Concavity in a coupling for the quantum Fredrickson–Andersen model on two triangles that share a side

The bonds ⟨ij⟩ are 1–2, 1–3, 2–3, 2–4, 3–4. Each site is 0 or 1 (excited, at energy δ), and at least one is excited. A site flips with amplitude −g times its number of excited neighbours. Bound the lowest eigenvalue E(δ) over the whole range given, and at its midpoint the ground-state mean O of dH/dδ, which is the number of excited sites.
  (a) g = 3; −5 ≤ δ ≤ −3
  (b) g = 2 on sites 1, 4 and 1 elsewhere; 0 ≤ δ ≤ 6
  (c) g = 2 on sites 1, 4 and 1 elsewhere; 1 ≤ δ ≤ 5

Bounds are rounded outwards (lower ones down, upper ones up). Percentages come from the rounded numbers as printed.

(a) No off-diagonal element is positive, so by Perron–Frobenius some ground state is nonnegative and has every symmetry. Up to the site permutations (1 4) and (2 3), the amplitudes (with their weights) are ψ₁ on 1000 (2), ψ₂ on 0100 (2), ψ₃ on 1100 (4), ψ₄ on 1001 (1), ψ₅ on 0110 (1), ψ₆ on 1110 (2), ψ₇ on 1101 (2), ψ₈ on 1111 (1). The weight w counts the configurations that share an amplitude. H is symmetric for the squared norm Σ wψ², and ⟨H⟩ = Σ wψ(Hψ)/Σ wψ². On the amplitudes, H acts as
  (Hψ)₁ = δψ₁ − 6ψ₃
  (Hψ)₂ = δψ₂ − 6ψ₃ − 3ψ₅
  (Hψ)₃ = −3ψ₁ − 3ψ₂ + 2δψ₃ − 6ψ₆ − 3ψ₇
  (Hψ)₄ = 2δψ₄ − 12ψ₇
  (Hψ)₅ = −6ψ₂ + 2δψ₅ − 12ψ₆
  (Hψ)₆ = −12ψ₃ − 6ψ₅ + 3δψ₆ − 6ψ₈
  (Hψ)₇ = −6ψ₃ − 6ψ₄ + 3δψ₇ − 9ψ₈
  (Hψ)₈ = −12ψ₆ − 18ψ₇ + 4δψ₈

For any positive ψ, the lowest level is a weighted average of the entry-by-entry ratios Hψ/ψ, as the overlap of ψ with that nonnegative ground state shows. So the least ratio is a lower bound (Barta). Barta's bound at the two ends:
  at δ = −5, ψ = (2, 4, 10, 14, 13, 25, 30, 53) gives Hψ = (−70, −119, −358, −500, −454, −891, −1071, −1900) and E ≥ −1900/53 ≥ −35.85
  at δ = −3, ψ = (3, 5, 12, 16, 16, 27, 31, 51) gives Hψ = (−81, −135, −351, −468, −450, −789, −906, −1494) and E ≥ −498/17 ≥ −29.30
A minimum of linear functions is concave, so in between E lies above the chord through these bounds: E ≥ −19.475 + 3.275δ.

The trial state (1, 1, 3, 4, 4, 7, 8, 14) gives
  E ≤ [−36 − 60 − 864 − 384 − 360 − 2016 − 2688 − 3192 + (2 + 2 + 72 + 32 + 32 + 294 + 384 + 784)δ]/(2 + 2 + 36 + 16 + 16 + 98 + 128 + 196) = (−9600 + 1602δ)/494,
so −32.575 ≤ E(−4) ≤ −32.4. The midpoint's ground state is a trial state at both ends, so E(midpoint ± s) ≤ E(midpoint) ± sO. Thus (−29.3 + 32.4) ≤ O ≤ (−32.4 + 35.85), or 3.100 ≤ O ≤ 3.450. Numerically (uncertified) E(−4) ≈ −32.431 and O ≈ 3.261, so the range is 11% of |O|.

(b) Now
  (Hψ)₁ = δψ₁ − 2ψ₃
  (Hψ)₂ = δψ₂ − 4ψ₃ − ψ₅
  (Hψ)₃ = −ψ₁ − 2ψ₂ + 2δψ₃ − 2ψ₆ − 2ψ₇
  (Hψ)₄ = 2δψ₄ − 4ψ₇
  (Hψ)₅ = −2ψ₂ + 2δψ₅ − 8ψ₆
  (Hψ)₆ = −4ψ₃ − 4ψ₅ + 3δψ₆ − 4ψ₈
  (Hψ)₇ = −4ψ₃ − 2ψ₄ + 3δψ₇ − 3ψ₈
  (Hψ)₈ = −8ψ₆ − 6ψ₇ + 4δψ₈

Barta's bound at the two ends:
  at δ = 0, ψ = (4, 12, 18, 12, 41, 47, 27, 55) gives Hψ = (−36, −113, −176, −108, −400, −456, −261, −538) and E ≥ −538/55 ≥ −9.79
  at δ = 6, ψ = (23, 60, 25, 6, 34, 20, 11, 12) gives Hψ = (88, 226, 95, 28, 128, 76, 50, 62) and E ≥ 64/17 ≥ 3.76
The chord gives E ≥ −9.79 + 2.258δ, with its left end kept and its slope rounded down.

The trial state (3, 9, 7, 3, 14, 11, 6, 9) gives
  E ≤ [−84 − 756 − 1540 − 72 − 1484 − 2640 − 732 − 1116 + (18 + 162 + 392 + 18 + 392 + 726 + 216 + 324)δ]/(18 + 162 + 196 + 9 + 196 + 242 + 72 + 81) = (−8424 + 2248δ)/976,
so −3.016 ≤ E(3) ≤ −1.72. The ends then give (3.76 + 1.72)/3 ≤ O ≤ (−1.72 + 9.79)/3, or 1.826 ≤ O ≤ 2.690. Numerically E(3) ≈ −1.725 and O ≈ 2.308, so the range is 37% of |O|.

(c) Now
  (Hψ)₁ = δψ₁ − 2ψ₃
  (Hψ)₂ = δψ₂ − 4ψ₃ − ψ₅
  (Hψ)₃ = −ψ₁ − 2ψ₂ + 2δψ₃ − 2ψ₆ − 2ψ₇
  (Hψ)₄ = 2δψ₄ − 4ψ₇
  (Hψ)₅ = −2ψ₂ + 2δψ₅ − 8ψ₆
  (Hψ)₆ = −4ψ₃ − 4ψ₅ + 3δψ₆ − 4ψ₈
  (Hψ)₇ = −4ψ₃ − 2ψ₄ + 3δψ₇ − 3ψ₈
  (Hψ)₈ = −8ψ₆ − 6ψ₇ + 4δψ₈

Barta's bound at the two ends:
  at δ = 1, ψ = (6, 18, 23, 13, 50, 51, 28, 53) gives Hψ = (−40, −124, −154, −86, −344, −351, −193, −364) and E ≥ −193/28 ≥ −6.90
  at δ = 5, ψ = (20, 54, 27, 8, 42, 27, 14, 17) gives Hψ = (46, 120, 60, 24, 96, 61, 35, 40) and E ≥ 20/9 ≥ 2.22
The chord gives E ≥ −9.18 + 2.28δ.

The trial state (3, 9, 7, 3, 14, 11, 6, 9) gives
  E ≤ [−84 − 756 − 1540 − 72 − 1484 − 2640 − 732 − 1116 + (18 + 162 + 392 + 18 + 392 + 726 + 216 + 324)δ]/(18 + 162 + 196 + 9 + 196 + 242 + 72 + 81) = (−8424 + 2248δ)/976,
so −2.340 ≤ E(3) ≤ −1.72. The ends then give (2.22 + 1.72)/2 ≤ O ≤ (−1.72 + 6.9)/2, or 1.970 ≤ O ≤ 2.590. Numerically E(3) ≈ −1.725 and O ≈ 2.308, so the range is 27% of |O|.